A two-dimensional donor in a half disc: local-energy bounds

In effective atomic units, H = −½∇² − 1/r acts in the 2D continuum region r < 8, 0 < φ < π, with ψ = 0 at r = 8 and ψ = 0 on the flat part of the boundary. Bound E, the lowest level with the angular factor sin φ, from both sides. Levels are counted within that sector.

Bounds, including intermediate ones, are rounded outwards (lower ones down, upper ones up). Gaps and shortfalls come from the printed numbers.

Removing the wall at r = 8 lowers every level, to the Coulomb level n = 1 + 1/2 = 3/2, so E ≥ −1²/(2·1.5²) ≥ −0.2223. The tangent 1/r ≤ (1/2)/r² + 1/2 turns the empty cavity's Bessel order 1 into 0. That function's first positive zero exceeds 2.404, so E ≥ 2.404²/128 − 1/2 ≥ −0.4549.

The angular factor is an eigenfunction of the angular Laplacian with eigenvalue −1. Put r = 8x and write the radial function as r f(x). On 0 < x < 1,
  Hf = [−x f″ − 3f′ − 16f]/(128x).
The boundary condition is f(1) = 0. If f > 0 inside, E lies between the extremes of the local energy e = Hf/f (Barta). For e to stay finite, f needs f′(0) = −(16/3)f(0) (the cusp) and f″(1) = −3f′(1).

For f = a₀ + a₁x + a₂x² + a₃x³ that means 16a₀ + 3a₁ = 0, a₀ + a₁ + a₂ + a₃ = 0 and 3a₁ + 8a₂ + 15a₃ = 0, so f = 3 − 16x + 21x² − 8x³ = (1 − x)(3 − 13x + 8x²). It has a zero between 0 and 1/2, since f(1/2) = −3/4, and gives no bound.

Degree 7 allows:
  f = (1 − x)(54 − 234x + 503x² − 645x³ + 500x⁴ − 216x⁵ + 40x⁶) = 54 − 288x + 737x² − 1148x³ + 1145x⁴ − 716x⁵ + 256x⁶ − 40x⁷,
  f′ = −288 + 1474x − 3444x² + 4580x³ − 3580x⁴ + 1536x⁵ − 280x⁶,
  f″ = 1474 − 6888x + 13740x² − 14320x³ + 7680x⁴ − 1680x⁵,
  128x·Hf = −1288x + 5428x² − 9112x³ + 6740x⁴ − 832x⁵ − 1576x⁶ + 640x⁷,
  e = (−322 + 1035x − 1243x² + 442x³ + 234x⁴ − 160x⁵)/(1728 − 7488x + 16096x² − 20640x³ + 16000x⁴ − 6912x⁵ + 1280x⁶).
Expand both polynomials in x^j(1 − x)^(6 − j):
j | numerator | denominator | ratio
0 | −322 | 1728 | −0.186
1 | −897 | 2880 | −0.311
2 | −898 | 4576 | −0.196
3 | −620 | 3424 | −0.181
4 | −378 | 1696 | −0.223
5 | −95 | 480 | −0.198
6 | −14 | 64 | −0.219
The denominators are positive, so f has no other zero and e is a weighted mean of the ratios. Rows 1 and 3, rounded outwards, prove −0.312 ≤ E ≤ −0.181. Subdivision sharpens that to −0.227 ≤ E ≤ −0.186, with e least near x = 0.33.

Degree 8 does better:
  f = (1 − x)(57 − 247x + 549x² − 783x³ + 751x⁴ − 469x⁵ + 172x⁶ − 28x⁷) = 57 − 304x + 796x² − 1332x³ + 1534x⁴ − 1220x⁵ + 641x⁶ − 200x⁷ + 28x⁸,
  f′ = −304 + 1592x − 3996x² + 6136x³ − 6100x⁴ + 3846x⁵ − 1400x⁶ + 224x⁷,
  f″ = 1592 − 7992x + 18408x² − 24400x³ + 19230x⁴ − 8400x⁵ + 1568x⁶,
  128x·Hf = −1504x + 7244x² − 15504x³ + 18156x⁴ − 11248x⁵ + 2344x⁶ + 960x⁷ − 448x⁸,
  e = (−376 + 1435x − 2441x² + 2098x³ − 714x⁴ − 128x⁵ + 112x⁶)/(1824 − 7904x + 17568x² − 25056x³ + 24032x⁴ − 15008x⁵ + 5504x⁶ − 896x⁷).
Expand both polynomials in x^j(1 − x)^(7 − j):
j | numerator | denominator | ratio
0 | −376 | 1824 | −0.2061
1 | −1197 | 4864 | −0.2461
2 | −1727 | 8448 | −0.2044
3 | −1742 | 8064 | −0.2160
4 | −1192 | 5248 | −0.2271
5 | −463 | 2176 | −0.2128
6 | −121 | 544 | −0.2224
7 | −14 | 64 | −0.2188
Rows 1 and 2 prove −0.2461 ≤ E ≤ −0.2044. Subdivision sharpens that to −0.2206 ≤ E ≤ −0.2061, with e least near x = 0.29.

The next level in the sector is Δ ≈ 0.256 higher. Polynomials fitted to flatten e about a numerical solution's energy, checked exactly, give:
degree | lower | upper | gap/Δ | seconds
5 | −0.33 | −0.06 | 1.1 | 0.006
7 | −0.226 | −0.211 | 0.059 | 0.01
9 | −0.21947 | −0.21900 | 0.0018 | 0.01
11 | −0.2192435 | −0.2192350 | 3.3e-5 | 0.02
14 | −0.219239259 | −0.219239247 | 4.7e-8 | 0.03

At E ≈ −0.2192 the eigenfunction's series begins 1 − 5.33x + 14.2x² − 25.1x³ + 33.3x⁴ − 35.3x⁵, and f/57 begins 1 − 5.33x + 14.0x² − 23.4x³ + 26.9x⁴ − 21.4x⁵. The printed f of degree 8 has ⟨r⟩ ≈ 2.822, against 2.823 for the eigenfunction (both uncertified). Its bounds are 0.057 Δ apart, while its mean energy is only 5.7e-6 Δ above E (from unrounded values). The comparison bounds fall short of the best upper bound by 0.012 Δ (free atom) and 0.92 Δ (inverse-square tangent).

The sector's lowest level of H + g/r is concave in g, with slope ⟨1/r⟩. Local-energy bounds put it above −0.1750 at g = 0.1, above −0.2673 at g = −0.1 and below −0.2192 at g = 0. The two chords give 0.442 ≤ ⟨1/r⟩ ≤ 0.481.